Order of two Bloch levels at k = (0, 1/2, 0) in a monoclinic lattice with space group P2/c

A particle in the infinite continuum has H = −∇² + V, with

V = 0.2 C₁ − 0.3 C₂ + 0.1 C₃
C₁ = cos x
C₂ = cos y
C₃ = sin(2x − z) sin y

The coordinates are the phases bᵢ·r of the cell's reciprocal basis, so ∇² = ∂x² + 0.5∂x∂z + 1.25∂y² + 1.5∂z², with energies in units of ħ²b₁²/2m. Reciprocal vectors G = (h, j, l) have integer entries, and |G|² = h² + 0.5hl + 1.25j² + 1.5l².

At Bloch vector k = (0, 1/2, 0), sector A is even under (x, y, z) → (−x, y, −z + π) and (x, −y, z + π). Sector B is odd under (−x, −y, −z) and (x, −y, z + π). Bound their lowest levels, E_A and E_B, and Δ = E_B − E_A.

Bounds are rounded outwards (lower ones down, upper ones up). Percentages, and bounds on Δ for this V, come from the printed numbers.

Term by term V ≥ −(0.2×1 + 0.3×1 + 0.1×1) = −0.6, and subdividing the cell proves V ≥ v = −0.517.

Sector A has symmetrized waves of kinetic energy 0.3125, 1.3125, 1.8125, …, of which eleven are needed.

function | kinetic energy t | mean square
f₁ = cos(y/2) | 0.3125 | 1/2
f₂ = cos x cos(y/2) | 1.3125 | 1/4
f₃ = sin(x − z) sin(y/2) | 2.3125 | 1/4
f₄ = cos(3y/2) | 2.8125 | 1/2
f₅ = cos x cos(3y/2) | 3.8125 | 1/4
f₆ = cos 2x cos(y/2) | 4.3125 | 1/4
f₇ = sin(2x − z) sin(y/2) | 4.8125 | 1/4
f₈ = sin(x − z) sin(3y/2) | 4.8125 | 1/4
f₉ = sin(2x − z) sin(3y/2) | 7.3125 | 1/4
f₁₀ = sin(3x − z) sin(y/2) | 9.3125 | 1/4
f₁₁ = sin(3x − z) sin(3y/2) | 11.8125 | 1/4

C₁f₁ = f₂
C₂f₁ = (1/2) f₁ + (1/2) f₄
C₃f₁ = (1/2) f₇ + (1/2) f₉
Vf₁ = −0.15 f₁ + 0.2 f₂ − 0.15 f₄ + 0.05 f₇ + 0.05 f₉
C₁f₂ = (1/2) f₁ + (1/2) f₆
C₂f₂ = (1/2) f₂ + (1/2) f₅
C₃f₂ = (1/4) f₃ + (1/4) f₈ + (1/4) f₁₀ + (1/4) f₁₁
Vf₂ = 0.1 f₁ − 0.15 f₂ + 0.025 f₃ − 0.15 f₅ + 0.1 f₆ + 0.025 f₈ + 0.025 f₁₀ + 0.025 f₁₁

So f₁ has energy θ = 0.3125 − 0.15 = 0.1625, and squared couplings (after normalization) w₂ = 0.2²/2 = 0.02, w₄ = 0.15² = 0.0225, w₇ = 0.05²/2 = 0.00125 and w₉ = 0.05²/2 = 0.00125. Orthogonal to f₁ and f₂, H ≥ t + v ≥ 1.8125 − 0.517 = 1.2955. So E = 0.132 is a lower bound if the Schur complement of H − E on f₁ and f₂ is nonnegative. Each other function lowers that by at most the product of its couplings over t + v − E, which leaves 1/2 × [[a, b], [b, c]], with
a = 0.0305 − 0.0225/2.1635 − 0.00125/4.1635 − 0.00125/6.6635 ≥ 0.01961
c = 0.51525 − 0.0003125/1.6635 − 0.01125/3.1635 − 0.005/3.6635 − 0.0003125/4.1635 − 0.0003125/8.6635 − 0.0003125/11.1635 ≥ 0.51
b = 0.1
As a > 0 and ac ≥ b², E_A ≥ 0.132. From above, f₁ + u f₂ has energy (0.1625 + 0.2 u + 0.58125 u²)/(1 + 0.5 u²), and u = −0.2 gives E_A ≤ 0.1429.

Sector B starts at t = 0.3125, 1.3125, 1.8125, …, of which eleven are needed.

function | t | mean square
g₁ = sin(y/2) | 0.3125 | 1/2
g₂ = cos x sin(y/2) | 1.3125 | 1/4
g₃ = sin(x − z) cos(y/2) | 2.3125 | 1/4
g₄ = sin(3y/2) | 2.8125 | 1/2
g₅ = cos x sin(3y/2) | 3.8125 | 1/4
g₆ = cos 2x sin(y/2) | 4.3125 | 1/4
g₇ = sin(2x − z) cos(y/2) | 4.8125 | 1/4
g₈ = sin(x − z) cos(3y/2) | 4.8125 | 1/4
g₉ = sin(2x − z) cos(3y/2) | 7.3125 | 1/4
g₁₀ = sin(3x − z) cos(y/2) | 9.3125 | 1/4
g₁₁ = sin(3x − z) cos(3y/2) | 11.8125 | 1/4

C₁g₁ = g₂
C₂g₁ = −(1/2) g₁ + (1/2) g₄
C₃g₁ = (1/2) g₇ − (1/2) g₉
Vg₁ = 0.15 g₁ + 0.2 g₂ − 0.15 g₄ + 0.05 g₇ − 0.05 g₉
C₁g₂ = (1/2) g₁ + (1/2) g₆
C₂g₂ = −(1/2) g₂ + (1/2) g₅
C₃g₂ = (1/4) g₃ − (1/4) g₈ + (1/4) g₁₀ − (1/4) g₁₁
Vg₂ = 0.1 g₁ + 0.15 g₂ + 0.025 g₃ − 0.15 g₅ + 0.1 g₆ − 0.025 g₈ + 0.025 g₁₀ − 0.025 g₁₁

Here θ = 0.3125 + 0.15 = 0.4625, and w₂ = 0.2²/2 = 0.02, w₄ = 0.15² = 0.0225, w₇ = 0.05²/2 = 0.00125 and w₉ = 0.05²/2 = 0.00125. Keeping g₁ and g₂, with E = 0.4303 below 1.8125 − 0.517:
a = 0.0322 − 0.0225/1.8652 − 0.00125/3.8652 − 0.00125/6.3652 ≥ 0.01961
c = 0.5161 − 0.0003125/1.3652 − 0.01125/2.8652 − 0.005/3.3652 − 0.0003125/3.8652 − 0.0003125/8.3652 − 0.0003125/10.8652 ≥ 0.51031
b = 0.1
As a > 0 and ac ≥ b², E_B ≥ 0.4303. From above, g₁ + u g₂ has energy (0.4625 + 0.2 u + 0.73125 u²)/(1 + 0.5 u²), and u = −0.2 gives E_B ≤ 0.4429.

So far 0.2874 ≤ Δ ≤ 0.3109, which already puts A lower. Now let P project on a sector's n functions of least kinetic energy, listed above or not. Ritz's upper bound ignores the rest. Schur's lower bound keeps the couplings to them, but lowers V to −0.517 among them. Aronszajn's lowers W = V + 0.517 ≥ 0 to WP(PWP)⁻¹PW, and also bounds the second level, which Temple's inequality needs.

sector | n | Ritz (upper) | Schur | Aronszajn | Temple | (upper − best lower)/splitting | time
A | 1 | 0.163 | 0.121 | 0.125 | 0.099 | 13% | 3 ms
A | 3 | 0.143 | 0.132 | 0.132 | 0.118 | 3.7% | 3 ms
A | 7 | 0.13442 | 0.13390 | 0.13390 | 0.13188 | 0.17% | 3 ms
A | 16 | 0.13414 | 0.13393 | 0.13393 | 0.13278 | 0.070% | 3 ms
A | 38 | 0.13394513 | 0.13394510 | 0.13394510 | 0.13394486 | 1.0×10⁻⁵% | 6 ms
B | 1 | 0.463 | 0.399 | 0.404 | 0.352 | 20% | 3 ms
B | 3 | 0.443 | 0.430 | 0.430 | 0.418 | 4.4% | 3 ms
B | 7 | 0.43335 | 0.43271 | 0.43271 | 0.43049 | 0.21% | 3 ms
B | 16 | 0.43297 | 0.43276 | 0.43276 | 0.43174 | 0.070% | 3 ms
B | 38 | 0.43277964 | 0.43277961 | 0.43277961 | 0.43277930 | 1.0×10⁻⁵% | 5 ms

Hence 0.29883448 ≤ Δ ≤ 0.29883454, and A is lower. Among all the levels at this k (uncertified), E_A is band 1 and E_B is band 2.

First-order perturbation theory gives Δ = 0.3. Second order gives 0.1625 − 0.02/1 − 0.0225/2.5 − 0.00125/4.5 − 0.00125/7 ≈ 0.133044 for A, which is provably too low, by about 0.30% of |Δ|. For B it gives 0.4625 − 0.02/1 − 0.0225/2.5 − 0.00125/4.5 − 0.00125/7 ≈ 0.433044, which is provably too high, by about 0.088% of |Δ|.

With λV in place of V, second order predicts Δ ≈ 0.3 λ.

λ | predicted | certified Δ
−1 | −0.300 | [−0.299, −0.298]
0.25 | 0.0750 | [0.0749, 0.0750]
0.5 | 0.150 | [0.149, 0.150]
1 | 0.300 | [0.298, 0.299]
2 | 0.600 | [0.590, 0.591]
4 | 1.20 | [1.12, 1.13]